BHe⁶⁺ at a bond length of 0.6, 5gπ state: a lower bound for an excited state, by cutting at its nodes

An electron moves around two fixed nuclei on the z axis: A, of charge 5, at z = −0.3, and B, of charge 2, at z = 0.3. The boron nucleus is A, not B. The electron's distances are a from A and b from B. In atomic units, without the constant Coulomb energy between A and B,
  H = −∇²/2 + V, with V = −5/a − 2/b.
Use the prolate spheroidal coordinates λ = 5(a + b)/3 and μ = 5(a − b)/3, and let p = λ² − μ², so that λ ≥ 1, −1 ≤ μ ≤ 1 and V = 10μ/p − 70λ/(3p). The eigenfunctions with angular momentum 1 about the axis can be taken to be (x + iy) times a function of λ times a function of μ. E is the energy of the one with no nodes in λ and three nodes in μ, named here by its united-atom limit. Numerically, E ≈ −0.983484 (computed). The task is to prove E ≥ −0.985 without a basis set.

With the factor x + iy taken out, 0.18p(H + 0.985) acts as the sum of
  L = −(λ² − 1)∂²/∂λ² − 4λ∂/∂λ + 0.1773λ² − 4.2λ and
  M = −(1 − μ²)∂²/∂μ² + 4μ∂/∂μ + 1.8μ − 0.1773μ².
Let F be L's eigenvalue with no nodes, and G be M's with three nodes. If −0.985 is replaced by a higher energy, F + G falls, because p > 0, and it vanishes at E. So the claim is that F + G ≥ 0. Numerically F ≈ −17.8984 and G ≈ 17.9327, so the two lower bounds can afford to lose 0.0343 between them.

To bound an eigenvalue with n nodes, cut the range at any n points. Vanishing there is n conditions, so by the min–max principle the eigenvalue is at least the lowest of the pieces' own lowest eigenvalues, for functions that vanish at the cuts. Nothing is lost if the cuts are at the true nodes. By Barta's inequality, a piece's lowest eigenvalue is at least the infimum of w = Lφ/φ, or Mφ/φ, for any smooth φ that is positive inside it. Take φ to be exp(−S) times a factor that vanishes at the cuts, with separate coefficients in S on each piece. Each round works on one variable, and first tries moving its cuts, if any are free to move. If there are none, or that wins back too little of the loss, it adds a term instead. The terms to try are drawn at random from a short list, with some constants sized from the computed mean of λ. They are judged by the total over the pieces, since moving the cuts can share out a gain. Optimized values are only computed. The losses come from the printed numbers, as does the final percentage, which is rounded up.

λ needs no cut.
On λ ≥ 1, with φ = exp(−αλ),
  w = −α²(λ² − 1) + (4α − 4.2)λ + 0.1773λ².
The best choice is α ≈ 0.170, for which inf w ≈ −20.84.

First cut μ at the nodes of the united atom's spherical harmonic, μ = −0.65, 0 and 0.65.
On −1 ≤ μ ≤ −0.65, with φ = (−0.65 − μ) exp(−αμ),
  w = −α²(1 − μ²) + (1.8 − 4α)μ − 0.1773μ² − 2α(1 − μ²)/(−0.65 − μ) − 4μ/(−0.65 − μ).
The best choice is α ≈ 1.74, for which inf w ≈ 15.58.
On −0.65 ≤ μ ≤ 0, with φ = −μ(0.65 + μ) exp(−αμ),
  w = −α²(1 − μ²) + (1.8 − 4α)μ − 0.1773μ² + (−2 + 2.6μ + 10μ²)/(μ(0.65 + μ)) − 2α(1 − μ²)(−0.65 − 2μ)/(μ(0.65 + μ)).
The best choice is α ≈ 0.983, for which inf w ≈ 16.74.
On 0 ≤ μ ≤ 0.65, with φ = μ(0.65 − μ) exp(−αμ),
  w = −α²(1 − μ²) + (1.8 − 4α)μ − 0.1773μ² − (−2 − 2.6μ + 10μ²)/(μ(0.65 − μ)) + 2α(1 − μ²)(0.65 − 2μ)/(μ(0.65 − μ)).
The best choice is α ≈ −0.898, for which inf w ≈ 17.94.
On 0.65 ≤ μ ≤ 1, with φ = (μ − 0.65) exp(−αμ),
  w = −α²(1 − μ²) + (1.8 − 4α)μ − 0.1773μ² + 2α(1 − μ²)/(μ − 0.65) + 4μ/(μ − 0.65).
The best choice is α ≈ −1.65, for which inf w ≈ 18.67.

Round 1. The bounds lose 2.9 on F and 2.4 on G, so work on F. The best S is about 0.17λ, for which w is −3.3, −11.7, −18.6, −13.3 and 105.2 at λ = 1, 4, 8, 19 and 41. Try another term in S:
  term | inf w
  ln(λ) | −17.9004
  ln(10 + λ) | −19.2873
  λ² | not tried, as it would send w to −∞ for large λ
  1/λ | −20.1418
Keep ln(λ), so that S = αλ + β ln(λ).

Round 2. The bounds lose 0.0020 on F and 2.4 on G, so work on G. The lowest piece is −1 ≤ μ ≤ −0.65. A piece's level rises as it shrinks, so adjust the cuts numerically, towards equal bounds. Rounded, the new cuts are at μ = −0.677, −0.044 and 0.624, and inf w on the pieces is 17.28, 17.22, 17.27 and 17.23.

Round 3. The bounds lose 0.0020 on F and 0.71 on G, so work on G. An attempt to move the cuts gains little. The piece whose bound is furthest below its own computed level is −0.044 ≤ μ ≤ 0.624, where the best S is about −0.77μ, for which w is 48.16, 18.92, 17.28, 18.00 and 22.10 at μ = −0.01, 0.14, 0.29, 0.44 and 0.57. Try another term in S:
  term | inf w on each piece
  ln(2 + μ) | 17.62, 17.71, 18.14, 17.65
  μ² | 17.67, 17.85, 18.00, 17.62
  ln(2 − μ) | 17.69, 17.97, 17.83, 17.57
  1/(2 − μ) | 17.70, 18.03, 17.76, 17.54
Keep μ², which has the highest total, so that S = αμ + βμ².

Round 4. The bounds lose 0.0020 on F and 0.31 on G, so work on G. The lowest piece is 0.624 ≤ μ ≤ 1. A piece's level rises as it shrinks, so adjust the cuts numerically, towards equal bounds. Rounded, the new cuts are at μ = −0.6784, −0.0446 and 0.6267, and inf w on the pieces is 17.763, 17.764, 17.759 and 17.764.

Round 5. The bounds lose 0.0020 on F and 0.17 on G, so work on G. An attempt to move the cuts gains little. The piece whose bound is furthest below its own computed level is −0.0446 ≤ μ ≤ 0.6267, where the best S is about −1.0633μ + 0.39μ², for which w is 30.71, 18.07, 17.80, 18.09 and 18.26 at μ = −0.01, 0.14, 0.29, 0.44 and 0.57. Try another term in S:
  term | inf w on each piece
  μ⁶ | 17.821, 17.929, 17.938, 17.825
  ln(1 + μ²) | 17.829, 17.986, 18.011, 17.836
  ln(2 − μ) | 17.827, 18.003, 18.008, 17.827
  μ⁴ | 17.824, 17.967, 17.991, 17.829
  μ³ | 17.825, 17.991, 18.029, 17.831
Keep μ³, which has the highest total, so that S = αμ + βμ² + γμ³.

Round 6. The bounds lose 0.0020 on F and 0.11 on G, so work on G. The lowest piece is −1 ≤ μ ≤ −0.6784. A piece's level rises as it shrinks, so adjust the cuts numerically, towards equal bounds. Rounded, the new cuts are at μ = −0.67965, −0.04492 and 0.62823, and inf w on the pieces is 17.9135, 17.9128, 17.9132 and 17.9133.

The bounds are now about −17.9004 and 17.9128, whose sum is safely positive. So it is enough to prove F ≥ −17.907 and G ≥ 17.907. On each piece, try subsets of the terms, and keep the fewest that leave room for rounding. Round their coefficients one at a time, optimizing the rest again. With these rounded coefficients, each piece's inequality is one for a polynomial on an interval, and is proved by Bernstein subdivision:
  λ ≥ 1: φ = exp(−S) with S = 0.4204λ − 2.966 ln(λ) gives w ≥ −17.907
  −1 ≤ μ ≤ −0.67965: φ = (−0.67965 − μ) exp(−S) with S = 5.298μ + 2.77μ² + 0.7μ³ gives w ≥ 17.907
  −0.67965 ≤ μ ≤ −0.04492: φ = (0.67965 + μ)(−0.04492 − μ) exp(−S) with S = 1.677μ + 0.85μ² + 0.33μ³ gives w ≥ 17.907
  −0.04492 ≤ μ ≤ 0.62823: φ = (0.04492 + μ)(0.62823 − μ) exp(−S) with S = −1.24μ + 0.82μ² − 0.35μ³ gives w ≥ 17.907
  0.62823 ≤ μ ≤ 1: φ = (μ − 0.62823) exp(−S) with S = −4.31μ + 2.36μ² − 0.6μ³ gives w ≥ 17.907
Hence F + G ≥ 0, and E ≥ −0.985, which is within 0.16% of the computed E.